Casimir bounds for a Heisenberg magnet on an infinite chain of linked triangles

Site i has spin sᵢ and spin vector Sᵢ (ħ = 1). H is the sum of h over all shifts of the site numbers by multiples of 3. Enclose the ground-state energy per cell, e₀, for
  (a) h = 2S₁·S₂ + S₁·S₃ + 2S₂·S₃ + 2S₃·S₄, with spin 1 on site 1; 3/2 on site 2; 2 on site 3
  (b) h = 3S₁·S₂ + 3S₁·S₃ + 3S₂·S₃ + S₃·S₄, with all spins 1/2
  (c) h = 2S₁·S₂ + 3S₁·S₃ + 2S₂·S₃ + S₃·S₄, with all spins 1/2

Bounds are rounded outwards (lower ones down, upper ones up). Percentages come from the rounded numbers as printed.

(a) Giving each term its own lowest eigenvalue, e₀ ≥ −23. Larger blocks can do better, and the addition of angular momenta solves some of them. Translates of a term count as the same term.

If the spins of two groups of sites add up to p ≥ q, the scalar product of their spin vectors is at least −q(p + 1). Allowing stars (a site with some of its neighbours), write h as the sum of the left sides in
  S₄·(S₃ + S₅ + S₆) ≥ −1·(13/2) = −13/2
  S₂·(S₁ + S₃) ≥ −(3/2)·4 = −6
  S₃·(S₂ + S₄) ≥ −2·(7/2) = −7
The shared terms add up: 1 + 1 = 2 for S₃·S₄, S₁·S₂, S₂·S₃. So e₀ ≥ −39/2 = −19.5.

Over all pairs of a group with total spin S, Σ Sᵢ·Sⱼ = [S(S+1) − Σ sᵢ(sᵢ+1)]/2. Allowing fully connected groups, write h as the sum of the left sides in
  S₄·(S₃ + S₅) ≥ −1·(9/2) = −9/2
  S₃·(S₂ + S₄) ≥ −7
  S₁·S₂ + S₁·S₃ + S₂·S₃ ≥ (3/4 − 2 − 15/4 − 6)/2 = −11/2
Here 1 + 1 = 2 for S₃·S₄, S₁·S₂, S₂·S₃. So e₀ ≥ −17.

For an upper bound, take the state, repeated every six sites, with
  S₃ and S₂ + S₄ (spin 5/2) coupled to spin 1/2 up, with scalar product −7 and ⟨S₂ᶻ⟩ = 7/10, ⟨S₃ᶻ⟩ = −2/3, ⟨S₄ᶻ⟩ = 7/15
  S₅ + S₇ (spin 5/2) and S₆ coupled to spin 1/2 down, with scalar product −7 and ⟨S₅ᶻ⟩ = −7/10, ⟨S₆ᶻ⟩ = 2/3, ⟨S₇ᶻ⟩ = −7/15
In a group of sites at its largest spin p, Sᵢ acts as sᵢ/p times the group's spin, and an inner bond gives sᵢsⱼ. The moments follow from a rule: if spins p and q are coupled to total spin S with Sᶻ = S, the first has the mean z component [S(S+1) + p(p+1) − q(q+1)]/(2S + 2). A bond between separate factors of the state gives ⟨Sᵢᶻ⟩⟨Sⱼᶻ⟩. Two cells give e₀ ≤ [2·(−7/15)·(7/10) + (−7/15)·(−2/3) + 2·(−21/5) + 2·(−14/5) + 2·(7/15)·(−7/10) + (7/15)·(2/3) + 2·(−21/5) + 2·(−14/5)]/2 = −3227/225 ≤ −14.3422.

Hence −17 ≤ e₀ ≤ −14.3422, a gap of 19% of the trial energy's depth below the spectrum's mean (at 0). A ring of 6 sites gives −15.254 (uncertified).

(b) Term by term, e₀ ≥ −15/2.

Allowing stars, write h as the sum of the left sides in
  (1/2)S₁·(S₂ + S₃) ≥ −(1/2)·(1/2)·2 = −1/2
  S₄·(S₃ + S₅ + S₆) ≥ −(1/2)·(5/2) = −5/4
  (3/2)S₂·(S₁ + S₃) ≥ −(3/2)·(1/2)·2 = −3/2
  (3/2)S₃·(S₁ + S₂) ≥ −3/2
Here 1/2 + 1 + 3/2 = 3 for S₁·S₂, S₁·S₃; 3/2 + 3/2 = 3 for S₂·S₃. So e₀ ≥ −19/4 = −4.75.

Allowing fully connected groups, write h as the sum of the left sides in
  (1/2)S₄·(S₃ + S₅ + S₆) ≥ −(1/2)·(1/2)·(5/2) = −5/8
  (1/2)S₃·(S₂ + S₄) ≥ −1/2
  (5/2)[S₁·S₂ + S₁·S₃ + S₂·S₃] ≥ (5/2)(3/4 − 3·(3/4))/2 = −15/8
Here 1/2 + 1/2 = 1 for S₃·S₄; 1/2 + 5/2 = 3 for S₁·S₂, S₁·S₃, S₂·S₃. So e₀ ≥ −3.

For an upper bound, take the state, repeated every six sites, with
  the singlets S₁·S₂ = S₃·S₄ = S₅·S₆ = −3/4
Two cells give e₀ ≤ [3·(−3/4) − 3/4 + 3·(−3/4)]/2 = −21/8 = −2.625.

Hence −3 ≤ e₀ ≤ −2.625, a gap of 14% of the trial energy's depth below the spectrum's mean (at 0). A ring of 12 sites gives −2.671.

(c) Term by term, e₀ ≥ −6.

Allowing stars, write h as the sum of the left sides in
  (1/2)S₁·(S₂ + S₃) ≥ −1/2
  S₄·(S₃ + S₅ + S₆) ≥ −5/4
  (1/2)S₂·(S₁ + S₃) ≥ −1/2
  (3/2)S₃·(S₁ + S₂) ≥ −3/2
Here 1/2 + 1 + 1/2 = 2 for S₁·S₂; 1/2 + 1 + 3/2 = 3 for S₁·S₃; 1/2 + 3/2 = 2 for S₂·S₃. So e₀ ≥ −15/4 = −3.75.

Allowing fully connected groups, write h as the sum of the left sides in
  S₄·(S₃ + S₆) ≥ −(1/2)·2 = −1
  2[S₁·S₂ + S₁·S₃ + S₂·S₃] ≥ 2(3/4 − 3·(3/4))/2 = −3/2
Here 1 + 2 = 3 for S₁·S₃. So e₀ ≥ −5/2 = −2.5.

For an upper bound, take the state, repeated every three sites, with
  the singlet S₁·S₃ = −3/4
  S₂ᶻ = 1/2
This gives ⟨h⟩ = 3·(−3/4) = −9/4 = −2.25.

Hence −2.5 ≤ e₀ ≤ −2.25, a gap of 11% of the trial energy's depth below the spectrum's mean (at 0). A ring of 12 sites gives −2.304.